A parabolic quantum dot with Rashba coupling in a magnetic field

An electron in the continuum plane has H = ½π² + 1.125r² + 2(σ_xπ_y − σ_yπ_x) − 0.1σ_z, with π = p + 2(−y, x) for a field B = 4, Pauli matrices σ and ħ = m = e = 1. Enclose E, the lowest level with J = L_z + σ_z/2 = −5/2.

Bounds, including intermediate ones, are rounded outwards (lower ones down, upper ones up). Relative gaps and percentages come from the printed numbers.

The Fock–Darwin frequencies are Ω = √(2.25 + 4) = 2.5 and Ω ± B/2 = 4.5 and 0.5. With n₊ and n₋ circular quanta, L_z = n₊ − n₋ and the energy is 2.5 + 4.5n₊ + ½n₋ − 0.1σ_z. The coupling raises n₊ while turning ↑ to ↓, with the squared element (2·4.5)²(n₊ + 1)/2.5 = 32.4(n₊ + 1), and raises n₋ while turning ↓ to ↑, with 0.4(n₋ + 1). The sector is a chain with energies aᵢ and bonds bᵢ from i to i + 1:
i | n₊, n₋, spin | aᵢ | bᵢ²
0 | 0, 2, ↓ | 3.6 | 1.2
1 | 0, 3, ↑ | 3.9 | 32.4
2 | 1, 3, ↓ | 8.6 | 1.6
3 | 1, 4, ↑ | 8.9 | 64.8
4 | 2, 4, ↓ | 13.6 | 2
5 | 2, 5, ↑ | 13.9 | 97.2
6 | 3, 5, ↓ | 18.6 | 2.4
7 | 3, 6, ↑ | 18.9 | 129.6
8 | 4, 6, ↓ | 23.6 | 2.8
9 | 4, 7, ↑ | 23.9 | 162

Read as a gauge field, the coupling costs 4, and the diamagnetic inequality gives H ≥ 1.5 − 4 − 0.1 = −2.6. Completing a square on each mode instead leaves 2.5 − 0.1 − 7.2 for ↑ and 2.5 + 0.1 − 0.8 for ↓, so H ≥ −4.8.

Cutting the chain gives upper bounds. For lower bounds, Cauchy–Schwarz trades each bond b of the tail for shifts −w and −b²/w of its two sites. If the tail then stays above ε, there are at most as many levels below ε as negative pivots dᵢ = aᵢ − ε − bᵢ²/dᵢ₊₁.

Keep 4 sites, with w alternating between 6.5 and 0.26 from b₃ on. Site 4 becomes 13.6 − 0.26 − 64.8/6.5 ≥ 3.37, and site 5 becomes 13.9 − 6.5 − 2/0.26 ≥ −0.30. Every two sites these rise by 0.015 and 3.5. At ε = −0.31:
  d₃ = 9.21 − 6.5 ≈ 2.71
  d₂ = 8.91 − 1.6/2.71 ≈ 8.3196
  d₁ = 4.21 − 32.4/8.3196 ≈ 0.3156
  d₀ = 3.91 − 1.2/0.3156 ≈ 0.11
With no negative pivots, E ≥ −0.31. The plain cut at ε = −0.18 has
  d₃ = 9.08
  d₂ = 8.78 − 1.6/9.08 ≈ 8.6038
  d₁ = 4.08 − 32.4/8.6038 ≈ 0.3142
  d₀ = 3.78 − 1.2/0.3142 ≈ −0.039
With one negative pivot, E ≤ −0.18.

Keep 8 sites, with w alternating between 6.5 and 0.16 from b₇ on. Site 8 becomes 23.6 − 0.16 − 129.6/6.5 ≥ 3.5015384, and site 9 becomes 23.9 − 6.5 − 2.8/0.16 ≥ −0.1000000. Every two sites these rise by 0.015 and 2.5. At ε = −0.2372280:
  d₇ = 19.137228 − 6.5 ≈ 12.637228
  d₆ = 18.837228 − 2.4/12.637228 ≈ 18.647312933
  d₅ = 14.137228 − 97.2/18.647312933 ≈ 8.924680737
  d₄ = 13.837228 − 2/8.924680737 ≈ 13.6131303478
  d₃ = 9.137228 − 64.8/13.6131303478 ≈ 4.3771178457
  d₂ = 8.837228 − 1.6/4.3771178457 ≈ 8.47169066324
  d₁ = 4.137228 − 32.4/8.47169066324 ≈ 0.31272575034
  d₀ = 3.837228 − 1.2/0.31272575034 ≈ 0.000000018
With no negative pivots, E ≥ −0.2372280. The plain cut at ε = −0.2372242 has
  d₇ = 19.1372242
  d₆ = 18.8372242 − 2.4/19.1372 ≈ 18.711814
  d₅ = 14.1372242 − 97.2/18.711814 ≈ 8.942645
  d₄ = 13.8372242 − 2/8.942645 ≈ 13.6135767
  d₃ = 9.1372242 − 64.8/13.6135767 ≈ 4.3772701
  d₂ = 8.8372242 − 1.6/4.3772701 ≈ 8.47169958
  d₁ = 4.1372242 − 32.4/8.47169958 ≈ 0.312725976
  d₀ = 3.8372242 − 1.2/0.312725976 ≈ −0.0000010
With one negative pivot, E ≤ −0.2372242.

In exact arithmetic, with gaps relative to the oscillator energy 2.5:
sites | first w | lower | upper | relative gap | seconds
1 | 6.4 | −2.9 | 3.7 | 2.6 | 0.03
2 | 6.5 | −2.8 | 2.7 | 2.2 | 0.04
3 | 0.61 | −0.32 | −0.13 | 0.076 | 0.05
4 | 6.5 | −0.31 | −0.18 | 0.052 | 0.05
5 | 0.27 | −0.2377 | −0.2354 | 9.2e-4 | 0.04
6 | 6.5 | −0.23755 | −0.23654 | 4.0e-4 | 0.05
8 | 6.5 | −0.2372280 | −0.2372242 | 1.5e-6 | 0.04
10 | 6.5 | −0.2372271667 | −0.2372271592 | 3.0e-9 | 0.04

The eigenstate's weights on sites 0 to 7 are about 0.0514, 0.6312, 0.2850, 0.0238, 0.0083, 2.1e-4, 5.8e-5 and 7.5e-7 (uncertified). They give ⟨σ_z⟩ ≈ 0.310. Second-order perturbation theory from site 0 gives 3.6 − 1.2/0.3 ≈ −0.400, which is below the best lower bound by 6.5% of 2.5.

The lowest level at six values of J:
J | without the coupling | lower | upper
3/2 | 6.9 | 0.83448 | 0.83449
1/2 | 2.4 | −1.43907 | −1.43906
−1/2 | 2.6 | −1.04375 | −1.04374
−3/2 | 3.1 | −0.64287 | −0.64286
−5/2 | 3.6 | −0.23723 | −0.23722
−7/2 | 4.1 | 0.17252 | 0.17253
Of these, J = 1/2 is the lowest.